Ground-state bootstrap of a soft mode with two components

On the whole of ℝ², with ħ = 1, H = ½(p_x² + p_y²) + V and
  V = (x² + y²) − 0.25(x² + y²)² + 0.5(x² + y²)³ − 3x².
Bound the ground energy E₀ on both sides.

Bounds, including derived ones, are rounded outwards (lower ones down, upper ones up). Widths and growth factors come from the printed numbers, and keep two significant digits.

Expanded, V = 0.5x⁶ + 1.5x⁴y² + 1.5x²y⁴ + 0.5y⁶ − 0.25x⁴ − 0.5x²y² − 0.25y⁴ − 2x² + y². The ground state is invariant under y → −y and x → −x. The partial derivatives of V are
  V_x = 3x⁵ + 6x³y² + 3xy⁴ − x³ − xy² − 4x
  V_y = 3x⁴y + 6x²y³ + 3y⁵ − x²y − y³ + 2y
Stationarity, ⟨[H, O]⟩ = 0, gives
  O = xp_x: ⟨p_x²⟩ = 3⟨x⁶⟩ + 6⟨x⁴y²⟩ + 3⟨x²y⁴⟩ − ⟨x⁴⟩ − ⟨x²y²⟩ − 4⟨x²⟩
  O = yp_y: ⟨p_y²⟩ = 3⟨x⁴y²⟩ + 6⟨x²y⁴⟩ + 3⟨y⁶⟩ − ⟨x²y²⟩ − ⟨y⁴⟩ + 2⟨y²⟩
So E₀ = ⟨ε⟩, with ε = 2x⁶ + 6x⁴y² + 6x²y⁴ + 2y⁶ − 0.75x⁴ − 1.5x²y² − 0.75y⁴ − 4x² + 2y².

Every state has ⟨O†O⟩ ≥ 0, and the ground state also has ⟨O†[H, O]⟩ ≥ 0, as O cannot lower its energy. For O = ∂_x + W, with a polynomial W, these are ⟨P⟩ ≥ 0 and ⟨N⟩ ≥ 0, where
  P = xV_x + W² − W_x, N = ½V_xx − 2WV_x + 0.5|∇W|², and likewise in the other variables.

From below:
  O = ∂_x − 0.25x + x³ + 0.09xy²: P₁ = 4x⁶ + 6.18x⁴y² + 3.0081x²y⁴ − 1.5x⁴ − 1.045x²y² − 6.9375x² − 0.09y² + 0.25
  O = ∂_y + 1.3y + 1.1x²y + 0.61y³: P₂ = 4.21x⁴y² + 7.342x²y⁴ + 3.3721y⁶ + 1.86x²y² + 0.586y⁴ − 1.1x² + 1.86y² − 1.3
  ε − 0.5P₁ − 0.5P₂ = 0.805x⁴y² + 0.82495x²y⁴ + 0.31395y⁶ − 1.9075x²y² − 1.043y⁴ + 0.01875x² + 1.115y² + 0.525
This equals 0.525 + Σ vᵀGv, where the positive pivots of G's Gaussian elimination show that it is a sum of squares:
  v = (xy², x), G = [0.06495, −0.03375; −0.03375, 0.01875], pivots ≈ 0.065, 0.0012
  v = (y³, x²y, y), G = [0.31395, 0.38, −0.5215; 0.38, 0.805, −0.92; −0.5215, −0.92, 1.115], pivots ≈ 0.31, 0.35, 0.0070
Hence E₀ ≥ 0.525.

From above:
  O = ∂_x + 2.9x + 0.15xy²: N₃ = −0.9x⁶y² − 1.8x⁴y⁴ − 0.9x²y⁶ − 17.4x⁶ − 34.5x⁴y² − 17.1x²y⁴ + 13.3x⁴ + 16.045x²y² + 1.51125y⁴ + 21.7x² − 0.065y² + 2.205
  O = ∂_y + 2.9y − 0.1x²y: N₄ = 0.6x⁶y² + 1.2x⁴y⁴ + 0.6x²y⁶ − 17.6x⁴y² − 35x²y⁴ − 17.4y⁶ + 1.505x⁴ + 15.22x²y² + 13.3y⁴ − 0.79x² − 13.1y² + 5.205
  −ε − 0.14N₃ − 0.21N₄ = 0.436x⁶ + 2.526x⁴y² + 3.744x²y⁴ + 1.654y⁶ − 1.42805x⁴ − 3.9425x²y² − 2.254575y⁴ + 1.1279x² + 0.7601y² − 1.40175
This equals −1.5 + Σ vᵀGv:
  v = (y², x², 1), G = [0.505425, 0.12875, −0.19995; 0.12875, 0.03795, −0.05605; −0.19995, −0.05605, 0.09825], pivots ≈ 0.51, 0.0052, 0.014
  v = (xy², x³, x), G = [3.744, 1.263, −2.1; 1.263, 0.436, −0.733; −2.1, −0.733, 1.24], pivots ≈ 3.7, 0.0099, 0.0013
  v = (y³, y), G = [1.654, −1.38; −1.38, 1.16], pivots ≈ 1.7, 0.0086
Hence E₀ ≤ 1.5.

From below:
  O = ∂_x − 0.6x + 1.1x³ + xy²: P₅ = 4.21x⁶ + 8.2x⁴y² + 4x²y⁴ − 2.32x⁴ − 2.2x²y² − 6.94x² − y² + 0.6
  O = ∂_x − 0.5x + 1.2x³ − 0.1xy²: N₆ = −7.2x⁸ − 13.8x⁶y² − 6x⁴y⁴ + 0.6x²y⁶ + 5.4x⁶ + 8.2x⁴y² + 2.8x²y⁴ + 22.58x⁴ + 6.86x²y² + 1.505y⁴ − 7.3x² − 0.45y² − 1.875
  O = ∂_y + 1.8y + 0.5x²y + 0.4y³: P₇ = 3.25x⁴y² + 6.4x²y⁴ + 3.16y⁶ + 0.8x²y² + 0.44y⁴ − 0.5x² + 4.04y² − 1.8
  O = ∂_y + 1.2y + 0.5x²y + 1.3y³: N₈ = −3x⁶y² − 13.8x⁴y⁴ − 18.6x²y⁶ − 7.8y⁸ − 6.2x⁴y² − 10.8x²y⁴ − 4.6y⁶ + 1.625x⁴ + 11.85x²y² + 12.305y⁴ + 0.1x² − 1.62y² + 1.72
  ε − 0.52P₅ − 0.0069N₆ − 0.49P₇ − 0.0004N₈ = 0.04968x⁸ + 0.09642x⁶y² + 0.04692x⁴y⁴ + 0.0033x²y⁶ + 0.00312y⁸ − 0.22646x⁶ + 0.0894x⁴y² + 0.769x²y⁴ + 0.45344y⁶ + 0.299948x⁴ − 0.800074x²y² − 0.9809065y⁴ − 0.09587x² + 0.544153y² + 0.5822495
This equals 0.57 + 0.02414x²y⁴ + Σ vᵀGv:
  v = (x²y² + y⁴, x⁴ − y⁴, y², x², 1), G = [0.04986, 0.04821, 0.0129, −0.1097, 0.0198; 0.04821, 0.04968, 0.01622, −0.11323, 0.02078; 0.0129, 0.01622, 0.0102535, −0.036437, 0.0057765; −0.1097, −0.11323, −0.036437, 0.258388, −0.047935; 0.0198, 0.02078, 0.0057765, −0.047935, 0.0122495], pivots ≈ 0.050, 0.0031, 0.0023, 9.7×10⁻⁵, 0.0025
  v = (y³, x²y, y), G = [0.46008, 0.356, −0.4946; 0.356, 0.27636, −0.3834; −0.4946, −0.3834, 0.5326], pivots ≈ 0.46, 8.9×10⁻⁴, 3.6×10⁻⁴
Hence E₀ ≥ 0.57.

Give weight 1 to x and y and weight 3 to each momentum. Both conditions, for all O up to a total weight, and stationarity, for products of two such O, form a semidefinite program in the moments. Its least and greatest ⟨H⟩ bound E₀, and its duals are checked exactly. The width between the bounds is relative to the zero-point energy, E₀ − min V ≈ 2.55.

constraints | free moments | lower | upper | width | seconds
⟨V⟩ with position moments only | 9 | −1.9260 | none | — | 0.02
weight 3, without ⟨O†[H, O]⟩ ≥ 0 | 9 | 0.537 | none | — | 0.03
weight 3 (12 operators) | 12 | 0.537 | 1.31 | 0.30 | 0.06
weight 4 (21 operators) | 21 | 0.607 | 0.75 | 0.056 | 0.09
weight 5 (33 operators) | 31 | 0.6253 | 0.707 | 0.032 | 0.2
weight 6 (51 operators) | 42 | 0.626886 | 0.6297 | 0.0011 | 0.4
weight 7 (75 operators) | 57 | 0.62691990 | 0.62692006 | 6.3×10⁻⁸ | 0.8

Trial states give E₀ ≤ 0.660 (Hartree product) and E₀ ≤ 0.62692000 (44 oscillator states a variable). The bootstrap's upper bound passes the first at weight 6.

With constraints left out at weight 6, each bound's distance from the opposite end of the best interval, [0.62691990, 0.62692000], grows by the factor in brackets:

restriction | lower | upper
momenta appear in no product | 0.612 (×440) | 1.24 (×220)
no product of two momenta | 0.626868 (×1.5) | 0.697 (×25)
⟨O†[H, O]⟩ ≥ 0 only to weight 5, stationarity kept | 0.62672 (×5.9) | 0.6309 (×1.4)
⟨O†O⟩ only to weight 5 | 0.62635 (×17) | 0.702 (×27)
no O of weight 6 acts on x | 0.6256 (×39) | 0.706 (×28)

The same constraints bound other means. The further columns are uncertified.

mean of | certified at weight 6 | a loose optimum at weight 3, without ⟨O†[H, O]⟩ ≥ 0 | Hartree product state
x² | [0.5484, 0.5520] | 0.8147 | 0.54
y² | [0.21448, 0.21476] | 0.20 | 0.20
x²y² | [0.10098, 0.10169] | 0.16 | 0.11
x⁴ | [0.6265, 0.6298] | 0.6903 | 0.60
p_x² | [0.7396, 0.7451] | 1.11 | 0.74

The loose optimum has ⟨x⁴⟩/⟨x²⟩² = 1.04, while the true ratio is in [2.056, 2.095]. The covariance of x² and y² is in [−0.0176, −0.0159], so they are anticorrelated. The harmonic approximation min V + ½Σω, with min V ≈ −1.926 and ω ≈ 2.45, 4.32, gives 1.459, which is provably too high.